20 free fermions in a hexomino

· A · ·
B C D E
F · · ·

A to F are unit squares. Spinless fermions fill the lowest 20 levels λₙ of the continuum −∇² in their union, which has hard walls. Bound each level and the total energy. Is Weyl's two-term formula a bound?

Bounds are rounded outwards (lower ones down, upper ones up). Gaps and percentages come from the printed numbers.

With area 6, the Li–Yau bound on the sum is 2π×20²/6 ≥ 418.8. Cutting the region into rectangles, and freeing each side that isn't entirely wall, lowers every level. A rectangle's levels are π² times the sum of (half-waves/length)² along x and y:

piece | size | hard on | levels/π²
A | 1×1 | left, right, top | 1 + (1/2)² = 5/4; 1 + (3/2)² = 13/4; 2² + (1/2)² = 17/4; too high: 2² + (3/2)² = 25/4
BF | 1×2 | left, bottom, top | (1/2)² + (1/2)² = 1/2; (1/2)² + 1 = 5/4; (1/2)² + (3/2)² = 5/2; (3/2)² + (1/2)² = 5/2; (3/2)² + 1 = 13/4; (1/2)² + 2² = 17/4; (3/2)² + (3/2)² = 9/2; too high: (3/2)² + 2² = 25/4
C | 1×1 | bottom | 0 + (1/2)² = 1/4; 1 + (1/2)² = 5/4; 0 + (3/2)² = 9/4; 1 + (3/2)² = 13/4; 2² + (1/2)² = 17/4; too high: 0 + (5/2)² = 25/4
DE | 2×1 | right, bottom, top | (1/4)² + 1 = 17/16; (3/4)² + 1 = 25/16; (5/4)² + 1 = 41/16; (1/4)² + 2² = 65/16; (7/4)² + 1 = 65/16; too high: (3/4)² + 2² = 73/16

Hard partitions raise every level:

piece | size | levels/π²
A, F | 1×1 | 1 + 1 = 2; 1 + 2² = 5; 2² + 1 = 5; too high: 2² + 2² = 8
BCDE | 4×1 | (1/4)² + 1 = 17/16; (1/2)² + 1 = 5/4; (3/4)² + 1 = 25/16; 1 + 1 = 2; (5/4)² + 1 = 41/16; (3/2)² + 1 = 13/4; (1/4)² + 2² = 65/16; (7/4)² + 1 = 65/16; (1/2)² + 2² = 17/4; (3/4)² + 2² = 73/16; 1 + 2² = 5; 2² + 1 = 5; (5/4)² + 2² = 89/16; (9/4)² + 1 = 97/16; too high: (3/2)² + 2² = 25/4

Crouzeix–Raviart levels μₙ on triangles of diameter at most h give 1/λₙ ≤ 1/μₙ + (0.1893h)² (Liu). This proves λ₂₃ ≥ 67, which lets the Lehmann–Goerisch method turn 22 piecewise polynomial Ritz functions into lower bounds. Level by level, there are four lower bounds and two upper ones:

n | ≥ cut | ≥ enclosing 4×3 box | ≥ Liu | ≥ Lehmann | ≤ Ritz | ≤ partitioned
1 | 2.46 | 1.71 | 7.66 | 7.72954 | 7.72957 | 10.49
2 | 4.93 | 3.56 | 10.62 | 10.67921 | 10.67924 | 12.34
3 | 10.48 | 5.00 | 12.15 | 12.19387 | 12.19388 | 15.43
4 | 12.33 | 6.64 | 15.98 | 16.05711 | 16.05713 | 19.74
5 | 12.33 | 6.85 | 16.61 | 16.68931 | 16.68932 | 19.74
6 | 12.33 | 9.93 | 19.64 | 19.73920 | 19.73921 | 19.74
7 | 15.42 | 10.48 | 23.84 | 24.01433 | 24.01436 | 25.30
8 | 22.20 | 10.96 | 28.49 | 28.70954 | 28.70958 | 32.08
9 | 24.67 | 12.33 | 30.03 | 30.28568 | 30.28573 | 40.10
10 | 24.67 | 14.25 | 32.27 | 32.56273 | 32.56278 | 40.10
11 | 25.29 | 15.42 | 36.89 | 37.30464 | 37.30482 | 41.95
12 | 32.07 | 16.51 | 40.30 | 40.67812 | 40.67831 | 45.04
13 | 32.07 | 18.16 | 41.34 | 41.74288 | 41.74309 | 49.35
14 | 32.07 | 19.73 | 43.34 | 43.76945 | 43.76970 | 49.35
15 | 40.09 | 19.80 | 45.26 | 45.68565 | 45.68590 | 49.35
16 | 40.09 | 20.01 | 46.49 | 46.94889 | 46.94916 | 49.35
17 | 41.94 | 23.09 | 48.81 | 49.34777 | 49.34812 | 49.35
18 | 41.94 | 23.30 | 48.81 | 49.34777 | 49.34812 | 49.35
19 | 41.94 | 25.29 | 51.79 | 52.47336 | 52.47386 | 54.90
20 | 44.41 | 26.59 | 55.68 | 56.46304 | 56.46391 | 59.84

Below, bracketing sums the cut and partitioned columns, and the finer Liu row and the last row sum theirs. The other rows are separate runs. Rows with a polynomial degree use Lehmann–Goerisch and Ritz, on meshes that are plain or graded towards the re-entrant corners. Liu's totals are compared with the last upper bound.

method | size | total ≥ | total ≤ | gap/upper | time
bracketing | 4 and 3 pieces | 513 | 733 | 30% | –
Liu, h = 0.25 | 548 edges | 577.9 | – | 13% | 50 ms
Liu, h = 0.063 | 9104 edges | 656.0 | – | 0.97% | 1.1 s
degree 2 | 165 functions | 594 | 680 | 13% | 30 ms
degree 3 | 391 functions | 657.3 | 664.4 | 1.1% | 40 ms
degree 3, graded | 697 functions | 659.4 | 663.7 | 0.65% | 70 ms
degree 5, graded | 2871 functions | 662.4220 | 662.4258 | 0.00057% | 0.2 s

With perimeter 14, Weyl's (6λ − 14√λ)/(4π) = n − 1/2 gives 7.39, 10.8, 14.0, 16.9, 19.8, 22.6, 25.4, 28.1, 30.7, 33.4, 36.0, 38.6, 41.1, 43.7, 46.2, 48.8, 51.3, 53.8, 56.2, 58.7. It is over 0.6% too high for n = 2, 3, 4, 5, 6, 7, 9, 10, 15, 16, 17, 18, 19 and 20 and over 0.6% too low for n = 1, 8, 11, 12 and 13, so it bounds the levels from neither side. Its total is 683.